Bounds without integrals for a well between two plateaus

(a) A particle on the line has H = −d²/dx² + V with V = 4 tanh⁴x + 8 tanh²x − 9 tanh x (ħ²/2m = 1). E₀ is its lowest energy. Enclose E₀ between the extremes of local energies.
(b) As in (a), with V = 4 tanh⁴x + 12 tanh²x − 9 tanh x.

Bounds are rounded outwards (lower ones down, upper ones up). Gaps and percentages come from the rounded numbers as printed.

(a) Put t = tanh x ∈ (−1, 1), so that t′ = 1 − t² and V = 4t⁴ + 8t² − 9t, which tends to 21 on the left and 3 on the right.

The positive function φ = exp(−∫W dx) has the local energy U = Hφ/φ = V + W′ − W². Barta's inequality gives E₀ ≥ inf U. If φ has finite energy, its energy is an average of U, so E₀ ≤ sup U too.

With W = bt + a, U = 4t⁴ + (−b² − b + 8)t² − (2ab + 9)t + b − a², and inf U is largest near a = −1.56 and b = 2.88. For W = 3t − 3/2,
  W′ = 3 − 3t² and W² = 9t² − 9t + 9/4
  U = 4t⁴ − 4t² + 3/4
  U + 1/4 = 4t⁴ − 4t² + 1 = 4(t² − 1/2)² ≥ 0
so E₀ ≥ −1/4 = −0.25.

The same form can make sup U small instead. For W = 19t/5 − 11/5,
  W′ = 19/5 − 19t²/5 and W² = 361t²/25 − 418t/25 + 121/25
  U = 4t⁴ − 256t²/25 + 193t/25 − 26/25
  53/100 − U = −4t⁴ + 256t²/25 − 193t/25 + 157/100 = (t − 9/20)²[(1 − t)(4t + 38/5) + 3239/22300] + (361/5575)(t − 119/760)² ≥ 0
so E₀ ≤ 53/100 = 0.53. Here W runs from −6 to 8/5, so φ decays at both ends.

With W = kt² + bt + a, U = (4 − k²)t⁴ − (2bk + 2k)t³ + (−2ak − b² − b + 8)t² + (−2ab + 2k − 9)t + b − a², and inf U is largest near a = −1.52, b = 2.40 and k = 0.775. For W = 4t²/5 + 47t/20 − 3/2,
  W′ = −8t³/5 − 47t²/20 + 8t/5 + 47/20 and W² = 16t⁴/25 + 94t³/25 + 1249t²/400 − 141t/20 + 9/4
  U = 84t⁴/25 − 134t³/25 + 1011t²/400 − 7t/20 + 1/10
  U − 1/20 = (t − 3/4)²[(84/25)(t − 1/21)² + 76/1491] + (2809/28400)(t − 22/53)² ≥ 0
so E₀ ≥ 1/20 = 0.05.

The same form can make sup U small instead. For W = 5t²/16 + 25t/8 − 29/16,
  W′ = −5t³/8 − 25t²/8 + 5t/8 + 25/8 and W² = 25t⁴/256 + 125t³/64 + 1105t²/128 − 725t/64 + 841/256
  U = 999t⁴/256 − 165t³/64 − 481t²/128 + 189t/64 − 41/256
  2/5 − U = (t − 1/3)²(1 − t)(999t/256 + 1005/256) + (1/4)(t − 2/3)² + 37/2880 ≥ 0
so E₀ ≤ 2/5 = 0.4. Here W runs from −37/8 to 13/8, so φ decays at both ends.

So 0.05 ≤ E₀ ≤ 0.40, a gap of 15% of the zero-point energy (2.40). Numerically (uncertified) E₀ ≈ 0.129. On the same scale the lower bounds −0.25 and 0.05 miss it by 16% and 3.3%, and the upper bounds 0.53 and 0.40 by 17% and 11%.

(b) Put t = tanh x ∈ (−1, 1), so that t′ = 1 − t² and V = 4t⁴ + 12t² − 9t, which tends to 25 on the left and 7 on the right.

With W = bt + a, U = 4t⁴ + (−b² − b + 12)t² − (2ab + 9)t + b − a², and inf U is largest near a = −1.36 and b = 3.31. For W = 10t/3 − 4/3,
  W′ = 10/3 − 10t²/3 and W² = 100t²/9 − 80t/9 + 16/9
  U = 4t⁴ − 22t²/9 − t/9 + 14/9
  U − 13/12 = 4t⁴ − 22t²/9 − t/9 + 17/36 = 4(t² − 1/3)² + (2/9)(t − 1/4)² + 1/72 ≥ 0
so E₀ ≥ 13/12 > 1.083.

The same form can make sup U small instead. For W = 4t − 5/3,
  W′ = 4 − 4t² and W² = 16t² − 40t/3 + 25/9
  U = 4t⁴ − 8t² + 13t/3 + 11/9
  46/25 − U = −4t⁴ + 8t² − 13t/3 + 139/225 = (t − 3/10)²[(1 − t)(4t + 32/5) + 1404/3025] + (169/3025)(t + 2/195)² ≥ 0
so E₀ ≤ 46/25 = 1.84. Here W runs from −17/3 to 7/3, so φ decays at both ends.

With W = kt² + bt + a, U = (4 − k²)t⁴ − (2bk + 2k)t³ + (−2ak − b² − b + 12)t² + (−2ab + 2k − 9)t + b − a², and inf U is largest near a = −1.32, b = 3.05 and k = 0.545. For W = 3t²/5 + 3t − 13/10,
  W′ = −6t³/5 − 3t² + 6t/5 + 3 and W² = 9t⁴/25 + 18t³/5 + 186t²/25 − 39t/5 + 169/100
  U = 91t⁴/25 − 24t³/5 + 39t²/25 + 131/100
  U − 701/540 = 91t⁴/25 − 24t³/5 + 39t²/25 + 8/675 = (t − 2/3)²[(91/25)(t + 2/273)² + 269/20475] + (4/675)(1 − t) ≥ 0
so E₀ ≥ 701/540 > 1.298.

The same form can make sup U small instead. For W = t²/4 + 29t/8 − 25/16,
  W′ = −t³/2 − 29t²/8 + t/2 + 29/8 and W² = t⁴/16 + 29t³/16 + 791t²/64 − 725t/64 + 625/256
  U = 63t⁴/16 − 37t³/16 − 255t²/64 + 181t/64 + 303/256
  5/3 − U = (1 − t)[(t − 1/3)²(63t/16 + 5391/1280) + (49/1280)(t + 1/7)²] + 11/768 ≥ 0
so E₀ ≤ 5/3 < 1.667. Here W runs from −79/16 to 37/16, so φ decays at both ends.

So 1.298 ≤ E₀ ≤ 1.667, a gap of 12% of the zero-point energy (2.99). Numerically (uncertified) E₀ ≈ 1.3718. On the same scale the lower bounds 1.083 and 1.298 miss it by 9.7% and 2.5%, and the upper bounds 1.840 and 1.667 by 16% and 9.9%.